Quantum bond vibrations in a C₁₆H₁₂ skeleton with one five-membered ring, one six-membered ring and one seven-membered ring

In a Su–Schrieffer–Heeger model without Coulomb terms, 16 π electrons in all, each of spin ½, move on 16 carbon atoms, bonded along 1–2–3–4–5–6–7–8–9–3, 1–16–15–4, 6–10–11–12–13–14–10. The one-electron matrix h has −t on each of the 18 bonds, and each t is the coordinate of its own untruncated oscillator, with the potential (t − 1)²/κ and the quantum ω. In units of an unstrained bond's hopping, κ = 0.4 and ω = 0.05. Enclose the ground energy E, counted from the free oscillators' zero-point energy.

Bounds are rounded outwards (lower ones down, upper ones up), and both terms of a bond's energy are rounded so as to lower it. The tables' gaps come from the printed numbers.

At t = 1, det(x + h) = (x² + x − 1)(x¹⁴ − x¹³ − 16x¹² + 15x¹¹ + 98x¹⁰ − 85x⁹ − 291x⁸ + 228x⁷ + 440x⁶ − 298x⁵ − 323x⁴ + 171x³ + 98x² − 29x − 9). The occupied Hückel levels are −2.368, −2.133, −1.673, −1.439, −1.183, −0.905, −0.618, −0.490, which before rounding give −21.616. A Lewis structure that doubles 1–2, 3–9, 4–5, 6–10, 7–8, 11–12, 13–14, 15–16, at t = 1.4, gives E ≤ −8·2.4 = −19.2.

At any geometry the electrons' energy is at least −tr|X|, with X = h − μ, and tr|X| ≤ tr(A + XA⁻¹X)/2 for every matrix A > 0. That is quadratic in the t's, so H lies above a set of softened harmonic oscillators. For μ = 0 and a diagonal A, each atom adds −A/2. A bond gains −ct², with c the mean of 1/A on its two atoms, and its ground energy is −c/(1 − κc) + (ω/2)(√(1 − κc) − 1).
A = 1.9, as in McClelland's bound, gives E ≥ −16·0.95 − 18(0.6667 + 0.0028) = −27.251. Better, take A = 1.8 on the twelve atoms with two bonds and 2.2 on the four atoms with three bonds:
eight bonds of type 2–2: c = 5/9, 1 − κc = 7/9, energy −0.7143 − 0.003
eight bonds of type 2–3: c = 50/99, 1 − κc = 79/99, energy −0.633 − 0.0027
two bonds of type 3–3: c = 5/11, 1 − κc = 9/11, energy −0.5556 − 0.0024
So E ≥ −(12·1.8 + 4·2.2)/2 − 8·0.7173 − 8·0.6357 − 2·0.558 = −27.14.

From above, relaxing the bonds to t = 1 + κp, with p the bond order, moves the levels to −2.91, −2.64, −2.10, −1.80, −1.46, −1.14, −0.80, −0.61, at an elastic cost of 2.645. From the unrounded levels, that determinant gives E ≤ −24.257, and mixing in states with one phonon and one electron–hole pair gives E ≤ −24.277 (20 ms). The unrounded levels' HOMO–LUMO gap goes from 0.716 to 0.914. The tables give upper minus lower bound relative to the upper bound's gain over Hückel, here 2.661. The choice A = |X|, with μ at the Fermi level, makes the inequality exact at one geometry. At the relaxed one its diagonal is 1.67, 1.62, 1.94, 1.96, 1.50, 1.94, 1.55, 1.67, 1.55, 1.88, 1.56, 1.61, 1.61, 1.56, 1.62, 1.67. The first two rows are worked above, and each later bound is a separate certificate with a full matrix A.
A | E ≥ | gap
a number | −27.251 | 112%
by number of bonds | −27.14 | 108%
|X| with every t ≈ 1.24 | −24.359 | 3.1%
|X| at the relaxed geometry | −24.342 | 2.4%
optimized (40 ms) | −24.341 | 2.4%

At the relaxed geometry the comparison potential touches the true one and is convex, so for classical nuclei that geometry is the global minimum (to 10⁻⁶ in energy). The optimized A leaves frequencies of 0.73 to 0.90 times ω. Against the determinant it loses 0.084, 0.76% of that in the potential's minimum and 99.24% in zero-point energy, while the phonon admixture gains 0.020. Uncertified:
bonds | Hückel p | relaxed t | mean t in the lower bound
1–2, 15–16 | 0.72 | 1.30 | 1.29
1–16 | 0.59 | 1.23 | 1.23
2–3 | 0.55 | 1.22 | 1.22
3–4 | 0.48 | 1.19 | 1.19
3–9, 6–7 | 0.57 | 1.23 | 1.23
4–5, 10–11, 10–14 | 0.58 | 1.23 | 1.23
4–15 | 0.55 | 1.21 | 1.21
5–6 | 0.60 | 1.24 | 1.24
6–10 | 0.42 | 1.16 | 1.16
7–8 | 0.66 | 1.26 | 1.26
8–9 | 0.65 | 1.26 | 1.26
11–12, 13–14 | 0.68 | 1.27 | 1.27
12–13 | 0.62 | 1.24 | 1.24

one change | range of relaxed t | E ≥, relaxed A | E ≥, optimized A | E ≤ | gap
ω = 0.03 | as above | −24.308 | −24.308 | −24.269 | 1.5%
ω = 0.3 | as above | −24.762 | −24.739 | −24.361 | 14%
ω = 0.5 | as above | −25.098 | −25.042 | −24.417 | 22%
ω = 1 | as above | −25.938 | −25.753 | −24.526 | 42%
κ = 0.1 | 1.04 to 1.07 | −22.299 | −22.299 | −22.281 | 2.7%
κ = 0.2 | 1.08 to 1.15 | −22.981 | −22.981 | −22.946 | 2.6%
κ = 0.3 | 1.12 to 1.22 | −23.662 | −23.661 | −23.612 | 2.5%
κ = 1.2 | 1.47 to 1.94 | unstable | −29.780 | −29.604 | 2.2%
κ = 1.5 | 1.58 to 2.21 | unstable | −31.845 | −31.608 | 2.4%